Temple's bound by hand for the lowest S level of charges −2, −1, +6 with masses 2, 3, ∞

Particles 1, 2 and 3 have charges −2, −1, +6 and masses 2, 3, ∞, and move in continuous space. With ħ = 1,
H = p₁²/4 + p₂²/6 − 12/r₁ − 6/r₂ + 2/r₁₂,
where r₁ and r₂ are measured from particle 3.
The S sector has L = 0 and even parity. Its continuum starts at E∞ = −144, the 1s energy of the pair (1, 3). Enclose its lowest level E₁ with a single exponential, relative to the binding energy B = E∞ − E₁.

Bounds are rounded outwards (lower ones down, upper ones up). Gaps and the final percentages come from the printed numbers.

The next level. Removing the positive term 2/r₁₂ lowers the first levels to −198 (1s1s), −157.5 (1s2s) and −150 (1s3s). On 1s1s and 1s2s, r₁₂ has the matrix D ≈ [0.1072, −0.02695; −0.02695, 0.3403], and by Cauchy–Schwarz 1/r₁₂ is at least the operator that is D⁻¹ on them and 0 elsewhere (Bazley's projection). Adding 2D⁻¹ to their energies gives [−178.964, 1.508; 1.508, −151.503], with eigenvalues −179.05 and −151.42. 1s3s and the higher states stay put, so, rounding down, E₂ ≥ −151.5. With no level in between, (H − E₁)(H + 151.5) ≥ 0, which is Temple's E₁ ≥ ⟨H⟩ − σ²/(−151.5 − ⟨H⟩) for a state with ⟨H⟩ < −151.5 and variance σ².

An uncorrelated function. Take φ = exp(−23.5r₁ − 16.5r₂), with θᵢ the angle at particle i:
Hφ/φ = −183.4375 − 0.25/r₁ − 0.5/r₂ + 2/r₁₂.
Here ⟨1/r₁⟩ = 23.5, ⟨1/r₂⟩ = 16.5 and ⟨1/r₁₂⟩ ≈ 12.043, so ⟨H⟩ ≈ −183.4375 − 5.8750 − 8.2500 + 24.0860 = −173.4765, which rounds up to −173.47. Also ⟨1/r₁₂²⟩ ≈ 249.04, ⟨1/r₁²⟩ = 1104.5, ⟨1/(r₁r₁₂)⟩ ≈ 321.77, ⟨1/r₂²⟩ = 544.5 and ⟨1/(r₂r₁₂)⟩ ≈ 253.92. The covariances of 1/r₁, 1/r₂ and 1/r₁₂ are
[552, 0, 38.8; 0, 272, 55.2; 38.8, 55.2, 104].
Weighted by the coefficients in Hφ/φ, the diagonal gives 34.5 + 68.0 + 416.0 and the cross terms −149.2, so σ² ≈ 369. Subtracting 369/21.97 gives −190.3 ≤ E₁ ≤ −173.47.

A correlated function. Take φ = exp(−24r₁ − 17.5r₂ + 1.5r₁₂):
Hφ/φ = −9407/48 − 1/(6r₂) + 0.75/r₁₂ + 18 cos θ₁ + 8.75 cos θ₂.
Here ⟨1/r₂⟩ ≈ 16.39, ⟨1/r₁₂⟩ = 72720/6337, ⟨cos θ₁⟩ ≈ 0.5406 and ⟨cos θ₂⟩ = 23493/31685, so ⟨H⟩ ≈ −195.979 − 2.732 + 8.607 + 9.731 + 6.488 = −173.885, which rounds up to −173.88. The covariances of 1/r₂, 1/r₁₂, cos θ₁ and cos θ₂ are
[275.9, 53.36, 2.223, −2.454; 53.36, 91.76, −0.8317, −1.141; 2.223, −0.8317, 0.2319, −0.04753; −2.454, −1.141, −0.04753, 0.1350].
Weighted by the coefficients in Hφ/φ, the diagonal gives 7.7 + 51.6 + 75.1 + 10.3 and the cross terms −71.9, so σ² ≈ 72.8. Subtracting 72.8/22.38 gives −177.14 ≤ E₁ ≤ −173.88.

For scale, a separate calculation with 126 Hylleraas terms gives −174.28102 ≤ E₁ ≤ −174.28062, whose upper end gives B ≈ 30.3. These are several choices of exp(−αr₁ − βr₂ + γr₁₂), some tuned on a coarse grid:
choice | α, β, γ | E₁ ≤ | σ² | E₁ ≥ | gap/B
hydrogenic | 24, 18, 0 | −172.39 | 468 | −194.8 | 0.74
tuned for ⟨H⟩ at γ = 0 | 23.5, 15, 0 | −173.77 | 394 | −191.5 | 0.59
tuned for Temple at γ = 0 | 23.5, 16.5, 0 | −173.47 | 369 | −190.3 | 0.56
tuned for ⟨H⟩ | 24, 16, 1.15 | −174.11 | 114 | −179.16 | 0.17
tuned for Temple | 24, 17.5, 1.5 | −173.88 | 72.8 | −177.14 | 0.11
exact cusps | 24, 18, 2.4 | −173.52 | 175.6 | −181.50 | 0.26

One more term, ψ = (1 + t f) exp(−24r₁ − 17.5r₂ + 1.5r₁₂), with t chosen for the lower bound:
f | t | E₁ ≤ | σ² | E₁ ≥ | gap/B
r₁₂² | −1.7 | −173.77 | 62.3 | −176.57 | 0.092
r₁r₂ cos θ₃ | 5.6 | −173.96 | 47.9 | −176.10 | 0.071
(r₁ − r₂)² | 0.65 | −173.916 | 69.9 | −177.04 | 0.10
r₂² | 6.2 | −174.13 | 62.9 | −176.91 | 0.092
The table leaves out f = r₁₂, r₁r₂, r₁, r₂ and (r₁₂ − r₂), each of which removes under 3% of the lower bound's error. For f = r₁r₂ cos θ₃, in Lehmann's form, E₁ ≥ −151.5 + ‖(H + 151.5)ψ‖²/⟨ψ|H + 151.5|ψ⟩ ≈ −151.5 − (573.9 − 7.953t + 0.6727t²)/(22.38 + 0.01793t − 0.003302t²), which at t = 5.6 is at least −176.10.

Measured from −174.28062, that function's upper bound is 1.1% of B higher and its lower bound 6.0% lower, against 78% without repulsion. Bazley's small matrix itself gives E₁ ≥ −179.1, which is 16% lower.